TM gap above band 1 of a square photonic crystal of square rods, with plane group p4mm

Light in the plane of an infinite crystal obeys −∇²E = (2πν)² εE, for the field perpendicular to the plane, where ν is 1 over the vacuum wavelength. The cell is spanned by perpendicular vectors of length 1. With centres in fractional coordinates, ε = 12 in a square of side 0.28 (parallel to the axes) centred at (0, 0); ε = 12 in a square of side 0.14 (parallel to the axes) centred at (1/2, 1/2); and ε = 1 elsewhere. Bound max ν₁(k) and min ν₂(k) over the Brillouin zone.

Bounds, including that on |k|, are rounded outwards (lower ones down, upper ones up). So are the percentages that bound gap/midgap, which come from the printed bounds on ν.

Wave vectors are listed in the reciprocal basis, so exp(2πi G·r) is periodic for integers G = (h, j), and |G|² = h² + j². The squares fill f = 0.28² ≈ 0.07840 and 0.14² ≈ 0.01960 of the cell. So ε has mean 2.078 and Fourier coefficients 11 × Σ f F S, where F is the product of sin x/x at x = π × side × each Cartesian component of G, and S is the mean of exp(−2πi G·r) over the centres. These are the first few, with each entry calculated from unrounded values:

G | G² | F | S | coefficient
(1, 0) | 1 | 0.876, 0.968 | 1, −1 | 0.547
(1, 1) | 2 | 0.767, 0.937 | 1, 1 | 0.864
(2, 0) | 4 | 0.558, 0.876 | 1, 1 | 0.670
(2, 1) | 5 | 0.489, 0.848 | 1, −1 | 0.239
(2, 2) | 8 | 0.312, 0.767 | 1, 1 | 0.434
(3, 0) | 9 | 0.183, 0.734 | 1, −1 | −0.0008
(3, 1) | 10 | 0.160, 0.711 | 1, 1 | 0.291

Write [g] for a function's matrix in the kept plane waves. Ritz's method, with [ε], gives upper bounds. By Cauchy–Schwarz, multiplication by a positive g is at least the operator that is [1/g]⁻¹ on those waves and 0 on the rest. Apply that to g = c − ε, with a constant c > 12. The omitted waves then decouple and see ε = c. So replacing [ε] by c − [1/g]⁻¹ gives lower bounds, so long as each omitted wave has |k + G|² ≥ cν².

For example, at k = (1/2, 0) keep the two waves with |k + G|² = 0.25, the next having 1.25. The better standing wave puts 0.0980 + 0.0497 of its square in the squares, so its Ritz value is ν² ≈ 0.25/(0.1477×12 + 0.8523×1), and ν₁ ≤ 0.309. For ν = 0.246, c ≈ 20.66, and the replacement's larger eigenvalue is c − 1/(0.1477×0.11547 + 0.8523×0.050865) ≈ 4.106, at most |k|²/ν² ≈ 4.131. So ν₁ ≥ 0.246 there.

Symmetry and time reversal leave 1/8 of the zone, a triangle with corners Γ = (0, 0), X = (1/2, 0) and M = (1/2, 1/2). There |k| ≤ 0.7072, so c = (least omitted |G| − 0.7072)²/0.51², rounded down, serves up to ν = 0.51. Where a coarse search puts the edges:

waves | next G² | c | ν₁ at M | ν₂ at X | time
13 | 5 | 8.98 | ≤ 0.333, no lower bound | ≤ 0.395, no lower bound | 4 ms
45 | 16 | 41.6 | [0.3166, 0.3222] | [0.375, 0.387] | 12 ms
137 | 45 | 138 | [0.32096, 0.32179] | [0.3837, 0.3851] | 52 ms
349 | 113 | 378 | [0.32153, 0.32173] | [0.38462, 0.38497] | 0.4 s

With 349 waves, the symmetry points and corners have:

k | vacuum ν² | ν₁ | ν₂
Γ | 0, 1 (×4) | [0.000, 0.001] | [0.465, 0.467]
X | 1/4 (×2) | [0.277, 0.279] | [0.384, 0.385]
M | 1/2 (×4) | [0.321, 0.322] | [0.475, 0.477]

The quadratic form is convex in k. So on a triangle, the top Ritz value in the centre's lowest state is greatest at a corner, and bounds ν₁ from above. Five triangles give ν₁ ≤ 0.3287:

corners | its ν there
Γ, X, (1/4, 1/4) | 0.0501, 0.3276, 0.2341
(1/4, 1/4), X, (1/2, 1/4) | 0.2506, 0.2920, 0.3171
(1/4, 1/4), (1/2, 1/4), (3/8, 3/8) | 0.2489, 0.3165, 0.3072
(3/8, 3/8), (1/2, 1/4), (1/2, 3/8) | 0.3096, 0.3034, 0.3184
(3/8, 3/8), (1/2, 3/8), M | 0.3122, 0.3172, 0.3287

For ν₂, take the lower-bound form, replace it by its tangent in k at the centre, and add a large penalty, of rank one, on its own lowest state there. The least eigenvalue is then at most ν₂², and concave in k, so it's least at a corner. Five triangles give ν₂ ≥ 0.3516:

corners | its ν there
Γ, (1/4, 0), (1/4, 1/4) | 0.4546, 0.4353, 0.4244
(1/4, 0), (3/8, 1/8), (1/4, 1/4) | 0.4329, 0.4093, 0.4326
(1/4, 0), X, (3/8, 1/8) | 0.4283, 0.3554, 0.4109
(1/4, 1/4), X, (1/2, 1/4) | 0.4160, 0.3516, 0.4044
(1/4, 1/4), (1/2, 1/4), M | 0.4009, 0.4099, 0.4587

Now bisect the worst cell repeatedly, each half keeping its parent's bound if that is better.

triangles | max ν₁ ≤ | min ν₂ ≥ | gap/midgap ≥ | time
1 + 1 | 0.4260 | 0.3256 | not proved | 0.1 s
5 + 5 | 0.3287 | 0.3516 | 6.7% | 0.6 s
20 + 20 | 0.3218 | 0.3843 | 17.7% | 2.2 s
20 + 80 | 0.3218 | 0.3846 | 17.7% | 7.3 s

So 0.3218 < ν < 0.3846 has no TM mode. Conversely ν₁ ≥ 0.32153 at M and ν₂ ≤ 0.38497 at X, which encloses both edges and limits the ratio to 18.0%. Before rounding, the cutoff's uncertainty in those two levels makes up nearly all of the enclosures' combined width. Those two Ritz states hold 90% and 51% of their electric energy where ε = 12.

TE modes fill this gap: band 1 runs from 0 at Γ to above 0.509 at M.

With 145 waves and other sizes:

side | max ν₁ | min ν₂
0.25, 0.11 | [0.342, 0.344] | [0.418, 0.421]
0.27, 0.13 | [0.327, 0.329] | [0.394, 0.397]
0.29, 0.15 | [0.314, 0.316] | [0.371, 0.374]
0.31, 0.17 | [0.302, 0.304] | [0.350, 0.353]

Raising ε anywhere lowers every frequency, so 0.344 < ν < 0.35 stays free of TM modes even if each side errs independently by up to 0.03.